Do 6dσ and 6hγ cross in AlHe¹⁴⁺?

An electron in ℝ³ has H = −½Δ − 13/r_A − 2/r_B in atomic units, with A and B fixed R apart. In ξ = (r_A+r_B)/R and η = (r_B−r_A)/R, the level 6dσ has axial angular momentum m = 0, 3 nodes in ξ and 2 nodes in η, and 6hγ has m = 4, no node in ξ and one node in η (the names are those of the united atom). Are their energies E(R) ever equal?

Bounds are rounded outwards (lower ones down, upper ones up). The column "apart by at least" and the percentage come from the printed bounds.

6dσ starts from charge 15's 6d as −25/8 − (65/126)R². 4sσ, 5pσ and 6dσ never cross, so at large R they end at −169/32 (n = 4 on A), −169/50 (n = 5 on A) and −169/72 (n = 6 on A), 6dσ with parabolic numbers n₁ = 3, n₂ = 2. There it is about −169/72 − 2/R + 18/(13R²).
6hγ starts from charge 15's 6h as −25/8 + (5/198)R². 5gγ and 6hγ never cross, so at large R they end at −169/50 (n = 5 on A) and −169/72 (n = 6 on A), 6hγ with parabolic numbers n₁ = 0, n₂ = 1. There it is about −169/72 − 2/R − 18/(13R²).
These series put 6dσ lower at small R and 6hγ lower at large R.

With E = −2p²/R², 2r_Ar_B(H−E) is the sum of X = −∂(ξ²−1)∂ + m²/(ξ²−1) + p²(ξ²−1) − 15Rξ on ξ > 1 and Y = −∂(1−η²)∂ + m²/(1−η²) + p²(1−η²) − 11Rη on |η| < 1. 6dσ pairs X's fourth eigenvalue α with Y's third β, and 6hγ the lowest with the second. As α + β grows with p and vanishes at the level, a level is above a trial energy exactly when its α + β > 0 there. On Laguerre and Legendre series, X and Y are diagonal plus a sum of squares. Dropping the squares beyond a cut gives exact floors under α and β, and zeroing the coefficients beyond it gives ceilings.
At R = 1 and p = 1.25, 6dσ has α ≤ −9.2 and β ≤ 9.0, so α + β ≤ −0.2; 6hγ has α ≥ −30.6 and β ≥ 30.8, so α + β ≥ 0.2. So 6dσ < −2(1.25/1)² < 6hγ.
At R = 1.5 and p = 1.85, 6dσ has α ≥ −10.37 and β ≥ 10.49, so α + β ≥ 0.12; 6hγ has α ≤ −32.19 and β ≤ 31.92, so α + β ≤ −0.27. So 6hγ < −2(1.85/1.5)² < 6dσ.
Hence they cross between 1 and 1.5. At 1.5, cuts at N Laguerre and L Legendre terms give:
N | L | 6hγ | 6dσ | apart by at least | time
5 | 4 | [−3.17, −3.06] | [−3.87, −2.68] | overlap | 10 ms
6 | 6 | [−3.07, −3.06] | [−3.12, −3.01] | overlap | 10 ms
6 | 8 | [−3.0648, −3.0647] | [−3.0295, −3.0285] | 0.0352 | 10 ms
6 | 10 | [−3.0648, −3.0647] | [−3.0286, −3.0285] | 0.0361 | 10 ms

Bisecting [1, 1.5], with cuts that enclose each level to 1/30 of their difference before rounding:
R | 6dσ | 6hγ | lower | N, L (each the larger of the two levels')
1.2 | [−3.106, −3.105] | [−3.087, −3.086] | 6dσ | 6, 8
1.4 | [−3.053, −3.051] | [−3.073, −3.072] | 6hγ | 6, 8
1.3 | [−3.0777, −3.0775] | [−3.0799, −3.0798] | 6hγ | 6, 9
1.25 | [−3.0915, −3.0912] | [−3.0834, −3.0832] | 6dσ | 6, 8
1.28 | [−3.0830, −3.0829] | [−3.0813, −3.0812] | 6dσ | 6, 9
1.29 | [−3.08029, −3.08028] | [−3.08053, −3.08052] | 6hγ | 6, 10
1.285 | [−3.08165, −3.08162] | [−3.08088, −3.08087] | 6dσ | 6, 9
1.288 | [−3.08083, −3.08081] | [−3.08067, −3.08066] | 6dσ | 6, 10
A crossing lies in [1.288, 1.29], a range of 0.16%. The product RE falls as R grows, by the virial theorem, so the energy there is between 1.29×(−3.0803)/1.288 ≥ −3.0851 and 1.288×(−3.0808)/1.29 ≤ −3.0760, using long cuts for 6dσ's floor at 1.29 and its ceiling at 1.288.

There, uncertified, 6dσ has kinetic energy 2.73, ⟨ξ⟩ = 2.66 and ⟨η⟩ = −0.03 in its eigenfunctions of X and Y, and 6hγ has 2.99, 3.68 and 0.08, so the slopes differ by 0.26/1.29 ≈ 0.20.

Since RE falls, on a stretch [x, y] the difference 6dσ − 6hγ is at least (y × 6dσ's floor at y − x × 6hγ's ceiling at x)/y:
on [2.903, 3], (2.903×2.92 − 3×2.82)/3 ≥ 0.00558;
on [2.81, 2.903], (2.81×2.93 − 2.903×2.83)/2.903 ≥ 0.00613;
on [2.72, 2.81], (2.72×2.94 − 2.81×2.84)/2.81 ≥ 0.00583;
on [2.634, 2.72], (2.634×2.95 − 2.72×2.84)/2.72 ≥ 0.0167;
on [2.552, 2.634], (2.552×2.96 − 2.634×2.85)/2.634 ≥ 0.0178;
on [2.474, 2.552], (2.474×2.97 − 2.552×2.86)/2.552 ≥ 0.0192;
on [2.399, 2.474], (2.399×2.97 − 2.474×2.87)/2.474 ≥ 0.00996;
on [1.5, 1.513], (1.5×3.064 − 1.513×3.026)/1.513 ≥ 0.0116.
With 23 more such stretches, not shown, that excludes a crossing from 1.5 to 3.